Two-sided bounds on the ionization energies of thioacetamide

Thioacetamide, C₂H₅NS, has the SMILES CC(N)=S, whose order numbers its heavy atoms. The conformer taken has these (x, y, z) in Å and their images under x → −x: C1 (0, −0.55, 0.96), C2 (0, 0.58, −0.04), N3 (0, 0.19, −1.33), S4 (0, 2.15, 0.39), H on C1 (0, −1.54, 0.48), H on C1 (−0.88, −0.47, 1.60), H on N3 (0, −0.78, −1.60), H on N3 (0, 0.89, −2.06). Ĥ is the Coulomb Hamiltonian of 24 electrons (16 more are frozen) in 14 orbitals: 8a′² 9a′² 10a′² 11a′² 12a′² 13a′² 2a″² 14a′² 3a″² 15a′² 4a″² 16a′² of Hartree–Fock (RHF) in cc-pVDZ, and the lowest 2 of the 9 virtual combinations closest to the STO-3G space. Its rounded integrals define a finite-basis problem, not the continuum one. Energies are in eV, with totals counted from E(RHF) = −530.640 Eh. The Fock levels are 8a′ −34.44 (52% on N3), 9a′ −28.38 (27% on C1), 10a′ −25.87 (35% on S4), 11a′ −21.49 (39% on N3), 12a′ −19.80 (51% on N3), 13a′ −17.10 (33% on C1), 2a″ −16.45 (42% on C1), 14a′ −15.31 (45% on C1), 3a″ −13.74 (57% on N3), 15a′ −13.46 (57% on S4), 4a″ −8.96 (72% on S4), 16a′ −8.61 (94% on S4), 5a″ 5.76 (60% on C2) and 17a′ 13.33 (39% on S4). Percentages are uncertified weights of orbitals on atoms and, below, of vectors in excitations i → a of the RHF determinant (only the largest are listed).

ψ is the lowest of 1665 ¹A′ states (in Cs). Bound the vertical ionization energies I₁ ≤ I₂ ≤ …, counted within each symmetry, to ²A′ and ²A″ states of C₂H₅NS⁺ in the same orbitals, with trial spaces of up to n + 1 holes and n particles (1h, 2h1p, …) and sharp floors under higher levels. Bounds are rounded outwards. Widths are taken from the printed bounds; other table entries, intermediate steps and diagnostics use unrounded values.

As exceptions, the intervals for I + ε and comparisons between bounds come from the printed numbers. In the tables, the Ritz value θ₁ is an upper bound, and so is rounded up.

A converged Temple bound fixes ψ's energy at −0.8857. Counted from there, Ritz values θ_j are upper bounds on I_j. Let W be the Gram matrix of their residuals, with W₁₁ = σ₁². Let β_m be level m + 1, rounded down after an untimed diagonalization and proved by a Cholesky factorization, so that I_(m+1) ≥ β_m. If θ_m < β_m, the eigenvalues of the m×m matrix θ_j δ_jk − W_jk/√((β_m − θ_j)(β_m − θ_k)) are lower bounds on I₁ to I_m (Lehmann; Temple for m = 1).

²A′ has 9650 states, beginning with 93% 16a′ hole, 92% 15a′ hole, 79% 14a′ hole and 64% 4a″ 16a′ → 5a″, and β₁ = 12.73, β₂ = 14.44 and β₃ = 14.65. The bare 16a′ hole has θ = 8.612 + 0.886, and 29% of its variance is from 2h1p terms; its largest part is 11% 4a″ 16a′ → 5a″. At 3h2p, θ₁ = 8.101, θ₂ = 12.773, W₁₁ = 3.027, W₂₂ = 2.305 and |W₁₂| = 0.005262. Temple gives I₁ ≥ 8.101 − 3.027/(12.73 − 8.101) ≈ 7.44. For m = 2 the diagonal is 8.101 − 3.027/6.339 = 7.62 and 12.773 − 2.305/1.667 = 11.39, and the coupling 0.005262/√(6.339×1.667) = 0.00162, so I₁ ≥ 7.62 and I₂ ≥ 11.39.
space | size | ms | θ₁ | σ₁ | I₁ ≥ (m = 1) | I₁ ≥ (m = 2) | I₁ ≥ (m = 3) | I₂ without β₁ | I₃ without β₂
1h | 9 | 180 | 9.50 | 6.75 | −4.61 | −462 | – | [0.27, 14.35] | ≤ 16.20
2h1p | 153 | 180 | 8.77 | 5.22 | 1.89 | −11.83 | – | [3.96, 13.45] | ≤ 15.43
3h2p | 1406 | 480 | 8.11 | 1.74 | 7.44 | 7.62 | −2.37 | [11.39, 12.78] | [11.55, 14.50]
4h3p | 5267 | 14000 | 8.051 | 0.552 | 7.985 | 8.002 | 8.004 | [12.56, 12.74] | [12.58, 14.46]
At 4h3p, m = 3 is 1.4 times as tight as Temple. At 3h2p, m = 3 is 16 times looser than Temple.

²A″ has 9460 states, beginning with 93% 4a″ hole, 77% 3a″ hole, 62% 2a″ hole and 69% 16a′² → 5a″, and β₁ = 12.29, β₂ = 15.54 and β₃ = 15.89. The bare 4a″ hole has θ = 8.964 + 0.886, and 34% of its variance is from 2h1p terms; its largest part is 7.1% 3a″² 4a″ → 5a″². At 2h1p, Temple gives I₁ ≥ 9.213 − 5.105²/(12.29 − 9.213) ≈ 0.74.
space | size | ms | θ₁ | σ₁ | I₁ ≥ (m = 1) | I₁ ≥ (m = 2) | I₁ ≥ (m = 3) | I₂ without β₁ | I₃ without β₂
1h | 3 | 270 | 9.85 | 6.07 | −5.27 | −37.19 | – | [3.59, 14.63] | ≤ 17.35
2h1p | 147 | 230 | 9.22 | 5.10 | 0.74 | 0.19 | – | [5.27, 13.19] | ≤ 16.57
3h2p | 1402 | 630 | 8.57 | 1.18 | 8.19 | 8.36 | 4.47 | [11.39, 12.35] | [11.66, 15.61]
4h3p | 5263 | 18000 | 8.548 | 0.568 | 8.461 | 8.500 | 8.502 | [12.14, 12.31] | [13.78, 15.56]
At 4h3p, m = 3 is 1.9 times as tight as Temple. At 3h2p, m = 3 is 11 times looser than Temple.

The best bounds, including those from β, compare with Koopmans' theorem (ε is the Fock level, as rounded) as follows, for the distinct tabulated levels enclosed to within 2 eV:
state | largest part | I | width/I | Koopmans' −ε | I + ε
1 ²A′ | 93% 16a′ hole | [8.004, 8.051] | 0.59% | 8.61 | [−0.606, −0.559]
1 ²A″ | 93% 4a″ hole | [8.502, 8.548] | 0.54% | 8.96 | [−0.458, −0.412]
2 ²A″ | 77% 3a″ hole | [12.29, 12.31] | 0.16% | 13.74 | [−1.45, −1.43]
2 ²A′ | 92% 15a′ hole | [12.73, 12.74] | 0.079% | 13.46 | [−0.73, −0.72]
3 ²A′ | 79% 14a′ hole | [14.44, 14.46] | 0.14% | 15.31 | [−0.87, −0.85]
3 ²A″ | 62% 2a″ hole | [15.54, 15.56] | 0.13% | 16.45 | [−0.91, −0.89]

So 2 ²A″ lies at least 0.42 eV below 2 ²A′, against Koopmans' order.